BH⁵⁺ at a bond length of 0.25: a short moment bootstrap, with its complete proof

An electron moves around two fixed nuclei on the z axis: A, of charge 5, at z = −0.125, and B, of charge 1, at z = 0.125. The boron nucleus is A, not B. The electron's distances are a from A and b from B. E is the ground-state energy. In atomic units, without the constant Coulomb energy between A and B,
  H = −∇²/2 + V, with V = −5/a − 1/b.
A large variational calculation gives a computed E, which guides the searches but is not used in the proofs. The task is to bound E from both sides without a basis set, by a proof that can be checked by hand.

Use the prolate spheroidal coordinates λ = 4(a + b) and μ = 4(a − b), and let p = λ² − μ², so that λ ≥ 1, −1 ≤ μ ≤ 1 and V = 32μ/p − 48λ/p. The lowest state is unique and has no nodes, so it is a function of λ and μ. With Δ = ∇²,
  |∇λ|² = 64(λ² − 1)/p, |∇μ|² = 64(1 − μ²)/p, ∇λ·∇μ = 0, Δλ = 128λ/p, Δμ = −128μ/p.

Let ψ be the lowest state, ⟨X⟩ the mean of X with weight |ψ|², and g = ∇ ln ψ. For any function f, ⟨f(H − E)⟩ = 0, which after integrating by parts reads
  ⟨f|g|²/2 + f(V − E) − Δf/4⟩ = 0.
For any vector field Y, integrating by parts gives
  ⟨Y·g + div Y/2⟩ = 0,
where div(h∇v) = ∇h·∇v + hΔv. Here Y and ∇f must stay bounded near the charges, have no jumps, and grow at most like a power, so that no boundary term is left. The bootstrap keeps a few of these identities, forgets that they come from a wave function, and allows any probability distribution of the configuration and of g that satisfies them. The bound is the lowest energy of any allowed distribution. An identity that this distribution already satisfies can't improve it alone. One that it violates may not either, if other distributions tie with it. To prove a bound, add the identities with multipliers, so that f and Y become sums. Completing the square in g gives
  ⟨f(V − E) − Δf/4 + div Y/2 − |Y|²/(2f)⟩ ≤ 0, provided that f ≥ 0.
So if the function in these brackets is nowhere negative with E₀ in place of E, then (E − E₀)⟨f⟩ ≥ 0, and E ≥ E₀. “Proved” means that this was verified rigorously for all configurations by Bernstein subdivision. Proved bounds are rounded outwards, the window comes from the printed bounds, and its percentage is rounded up. Limits are for ε → 0⁺, and a vanishing probability can still add to a mean that is large there. The distributions are rounded, so they meet even the kept identities only to within about 3% of their terms.

Each round scans a list of 12 simple identities for single additions, taking each f with its matching Y. It also looks for groups, by adding all the identities up to some degree and, if they gain, dropping the least useful in turn. It sets aside additions that gain too little, are numerically doubtful, or would bring more than 6 new identities or 12 in all. Of the rest it keeps the one with the largest estimate of ln(old gap/new gap)/(n + 1), even if another has a better bound. Here n is the number of identities added, and the gap is to the computed E. Any other additions shown are picked afterwards, and only if their bounds are worse and don't nearly tie. The tests on the distributions also come afterwards, and play no part in the choice.

Start with (1) and (2):
  (1) f = 1: ⟨|g|²⟩/2 + 32⟨μ/p⟩ − 48⟨λ/p⟩ − E = 0.
  (2) Y = ∇λ: ⟨∇λ·g⟩ + 64⟨λ/p⟩ = 0.
With f = 1 and Y = 1.25∇λ, E ≥ −50 is proved.
The allowed distribution with the lowest energy is about this one (computed), which no wave function has:
  probability 1 at λ = 1/ε + 1, μ = 0 (far away, in the midplane), with g = −1.25∇λ
  probability 2.5ε at λ = 1, μ = ε − 1 (at A), with g = −1.25∇λ

Round 1. Some of the candidate identities, tested on this distribution with E = −50:
  (3) Y = μ∇λ: ⟨μ∇λ·g⟩ + 64⟨λμ/p⟩ = 0.
    Here the left side is 0 − 80.0 ≈ −80.0.
  (4) Y = ∇μ: ⟨∇μ·g⟩ − 64⟨μ/p⟩ = 0.
    Here the left side is 0 + 80.0 ≈ 80.0.
  (5) f = λ: ⟨λ|g|²⟩/2 − 32⟨λ/p⟩ − 48⟨λ²/p⟩ + 32⟨λμ/p⟩ − E⟨λ⟩ = 0.
    Here the left side tends to +∞.
  (6) Y = λ∇λ: ⟨λ∇λ·g⟩ + 96⟨λ²/p⟩ − 32⟨1/p⟩ = 0.
    Here the left side tends to −∞.
Adding identities to those kept so far would give (computed):
  (3): no gain (meaning under about 1% of what is left to gain)
  (4): E ≥ −18
  (5) and (6): E ≥ −39
Keep (4). The optimum is near f = 1 and Y = 0.75∇λ + 0.5∇μ.
The search goes on, and adds identities in two more rounds. A short proof is then sought for each round in turn, from the last back, and this is the latest round that gives one. The best bound proved along the way, by Bernstein subdivision, is E ≥ −16.28, with f = 1 + 0.15μ + 0.002λ² and Y = (0.678 + 0.013λ + 0.105μ)∇λ + 0.5778∇μ.

For a short proof, settle for E₀ = −18.2. Try larger and larger scales for the multipliers, rounding them to whole numbers one at a time and optimizing the rest again. The shortest proof found has f = 4 and Y = 3∇λ + 2∇μ. Then
  Δf = 0
  div Y = 128(3λ − 2μ)/p
  |Y|² = 576(λ² − 1)/p + 256(1 − μ²)/p
  U = f(V − E₀) − Δf/4 + div Y/2 = 72.8
No term of f is negative, so it remains to show that 2fU ≥ |Y|². Multiply by D = 5(λ² − μ²), which is positive:
  2DU = 728λ² − 728μ²
  D|Y|² = −1600 + 2880λ² − 1280μ²
  N = D(2fU − |Y|²) = 1600 + 32λ² − 1632μ²
Take out factors that can't be negative in any configuration:
  N = 32(λ² − 1) + 1632(1 − μ²)
In the final forms, every term is a product of squares and of factors that are nonnegative in the allowed ranges, so N ≥ 0 everywhere, and E ≥ −18.2.

For an upper bound, try ψ = P exp(−S), with S = αλ and P a polynomial. With the parameters optimized (computed), a constant polynomial gives −14.21.
For one more term in it, 10 candidates are tried. The best, and a few of those that do clearly worse, would give:
  λμ: −15.22
  λ²μ²: −14.22
  λ³: −14.21
  μ: −15.78
Keep μ.

Take S = 2λ/3 and P = 2 − μ. By the variational principle E ≤ ⟨WP² + |∇P|²/2⟩/⟨P²⟩, where ⟨X⟩ is now the mean of X with weight exp(−2S). Here
  W = V + ΔS/2 − |∇S|²/2 = 16(8 − 3λ + 18μ − 8λ²)/(9p)
  P² = 4 − 4μ + μ²
  |∇P|²/2 = 32(1 − μ²)/p
The volume element is proportional to λ² − μ², with μ from −1 to 1 and λ from 1 to ∞. Every integrand is then a polynomial times exp(−kλ), and the integrals Aₙ of λⁿ exp(−kλ) obey Aₙ = A₀ + nAₙ₋₁/k. This gives ⟨1/p⟩ = 24/79, ⟨λ/p⟩ = 42/79, ⟨μ/p⟩ = 0, ⟨λ²/p⟩ = 87/79, ⟨λμ/p⟩ = 0, ⟨μ²/p⟩ = 8/79, ⟨μ⟩ = 0, ⟨λ²μ/p⟩ = 0, ⟨λμ²/p⟩ = 14/79, ⟨μ³/p⟩ = 0, ⟨μ²⟩ = 121/395 and ⟨λ²μ²/p⟩ = 29/79.
With the exact means, ⟨P²⟩ = 1701/395 and ⟨WP² + |∇P|²/2⟩ ≈ −67.916, which proves E ≤ −15.77.

Together, −18.2 ≤ E ≤ −15.77, a window of 2.43. The continuum starts at 0, so the state is bound, and the window is at most 16% of its binding energy.